The lowest energy per electron in the attractive Hubbard model on a chain with four-rings and three sites per cell

Spin-½ electrons move on an infinite one-dimensional lattice with sites A, B and C in each cell. Each cell's bonds, with the far end's cell offset in brackets, are of three types:
  α: A–B
  β: B–C
  γ: A–B(1), B–A(1)
Coordination numbers are 3 for A, 4 for B, and 1 for C.

  H = −Σ_bonds t T_ij + Σ_sites U d_i,

with T_ij = Σ_σ (c†_iσ c_jσ + h.c.), n_i = n_i↑ + n_i↓ and d_i = n_i↑ n_i↓. Here t = 1 and U = −6. What is the least x = x_c for which H + xN ≥ 0 at every electron number N? Then −x_c is the infimum of the energy per electron.

Bounds are rounded outwards (lower ones down, upper ones up), and Lanczos's values of Δ up. Percentages come from the printed bounds.

A lower bound on x_c. A pair of energy Δ shows that x_c ≥ −Δ/2. At wave number k the one-electron levels solve ε³ − (4 + 4 cos k + 2 cos 2k)ε = 0. Apply c†_A↑ c†_A↓ + c†_B↑ c†_B↓, summed over the cells R with phase exp(ikR) at k = 0, to the empty lattice. Lanczos's recursion from this state has the diagonal elements −6, 0, −9/95, ≈−0.097950, ≈−0.21875 and squared couplings 13, 190/13, ≈10.139, ≈9.6398. Numbers marked ≈ are rounded from exact fractions, which the later steps use. Two vectors give Δ = −3 − √(9 + 13) ≤ −7.6904, and further ones −8.0800, −8.1613 and −8.1786.
A larger basis has every configuration, up to translation, that H reaches in a few steps from a pair within one site. With 149 of them, the lowest Δ is about −8.185 at k = 0, −8.103 at π/6, −7.878 at π/3, −7.571 at π/2, −7.343 at 2π/3, −7.403 at 5π/6 and −7.459 at π. At k = 0 the proved bounds are:
steps | configurations | x_c is at least
1 | 11 | 3.8606
2 | 25 | 4.0486
3 | 41 | 4.0846
4 | 61 | 4.0911
6 | 97 | 4.0923
Going on to 205 configurations adds nothing at this precision.
One electron at k = 0 has energy at most −3.1622, so x_c ≥ 3.1622, which is no better.

An upper bound. Spread the terms of one cell of H + xN over equivalent places in a cluster operator h, or in several (I, II, …). The whole is then a positive sum of symmetric copies of these, so if the empty state is lowest in each, it is an exact ground state. The table has the least x for which this was proved, with each type of term's total shared equally and with the shares optimized. In equal sharing, each of several clusters counts once for every symmetric copy that it has per cell. Sites are named by position, so B1 is site B of cell 1.
row | sites | bonds | equal weights | optimized | excess over 4.0923 | seconds
(a) | A0 B0; B0 C0; A0 B1 | 1α; 1β; 1γ | 5.275 | 4.965 | 21% | <0.1
(b) | A0 B0 C0; A0 B0 A1 | 1α 1β; 1α 1γ | 5.752 | 4.670 | 14% | 0.1
(c) | A0 B0 C0; A0 B1 C1 | 1α 1β; 1β 1γ | 4.931 | 4.931 | 20% | <0.1
(d) | A0 B0 C0 A1 | 1α 1β 1γ | 4.907 | 4.639 | 13% | <0.1
(e) | A0 B0 C0 A1 B1 | 2α 1β 2γ | 4.525 | 4.483 | 9.5% | 0.1
(f) | A0 A1 B1 C1 A2 | 1α 1β 2γ | 4.458 | 4.458 | 8.9% | <0.1
(g) | A0 B0 C0 A1 B1 C1 | 2α 2β 2γ | 4.480 | 4.480 | 9.5% | 0.2
(h) | A0 B0 A1 B1 C1 A2 | 2α 1β 3γ | 4.585 | 4.328 | 5.8% | 0.4
(i) | A0 B0 A1 B1 C1 A2 B2 | 3α 1β 4γ | 4.622 | 4.250 | 3.9% | 1

Row (a), with sites numbered from 1 as listed, has bonds α 12 in I, β 12 in II and γ 12 in III. At x = 4.97, take
  h on I = −T_12 − 1.454 d_1 − 2.555 d_2 + 1.384 n_1 + 1.862 n_2.
  h on II = −T_12 + 0.027 d_1 − 6 d_2 + 0.203 n_1 + 4.97 n_2.
  h on III = −2 T_12 − 4.546 d_1 − 3.472 d_2 + 3.586 n_1 + 2.905 n_2.
With 1, 2, … electrons the lowest levels are all positive: about 0.59, 0.004, 1.82, 2.48 on I; 0.002, 0.004, 3.59, 4.37 on II; 1.22, 0.006, 3.72, 4.96 on III. So x_c ≤ 4.97. The table's 4.965 has a separate certificate, not shown, with less rounded coefficients.

Row (b) has bonds α 12, β 23 in I and α 12, γ 23 in II. At x = 4.68, take
  h on I = −T_23 + 0.038 d_2 − 6 d_3 + 0.002 n_1 + 0.217 n_2 + 4.68 n_3.
  h on II = −T_12 − 2 T_23 − 0.314 d_1 − 5.686 d_3 − 6.038 d_2 + 0.718 n_1 + 3.96 n_3 + 4.463 n_2.
The levels are all positive: about 0.002, 0.004, 0.007, 0.01, 3.10, 3.84 on I; 0.38, 0.01, 0.90, 1.29, 5.09, 6.24 on II. So x_c ≤ 4.68. The table's 4.670 has a separate certificate.

Row (f) has bonds α 23, β 34, γ 13 35. At x = 4.46, take
  h = −T_23 − T_34 − 2(T_13 + T_35)/2 − 4(d_1 + d_5)/2 − 2 d_2 − 6 d_3 − 6 d_4 + 2.973(n_1 + n_5)/2 + 1.487 n_2 + 4.46 n_3 + 4.46 n_4.
The levels are all positive: about 0.64, 0.003, 1.05, 0.79, 1.95, 1.62, 4.46, 4.26, 7.82, 8.76. So x_c ≤ 4.46. The table's 4.458 has a separate certificate.

Row (h) has bonds α 12 34, β 45, γ 14 23 46. At x = 4.33, take
  h = −0.228 T_12 − 0.772 T_34 − T_45 − 1.046 T_14 − 0.189 T_23 − 0.765 T_46 − 2.856 d_1 − 2.092 d_3 − 1.052 d_6 + 0.183 d_2 − 6.183 d_4 − 6 d_5 + 2.004 n_1 + 1.452 n_3 + 0.874 n_6 + 0.072 n_2 + 4.258 n_4 + 4.33 n_5.
The levels are all positive: about 0.001, 0.002, 0.10, 0.30, 0.77, 1.04, 1.59, 1.91, 3.92, 4.25, 7.34, 7.98. So x_c ≤ 4.33. The table's 4.328 has a separate certificate.

Row (i) is best, and equal weights reach only 4.458. Result: 4.0923 ≤ x_c ≤ 4.25. So no larger complex can lie more than 0.1577 per electron below the best of the trial states. The upper bound comes from row (i), by a separate certificate that is not shown.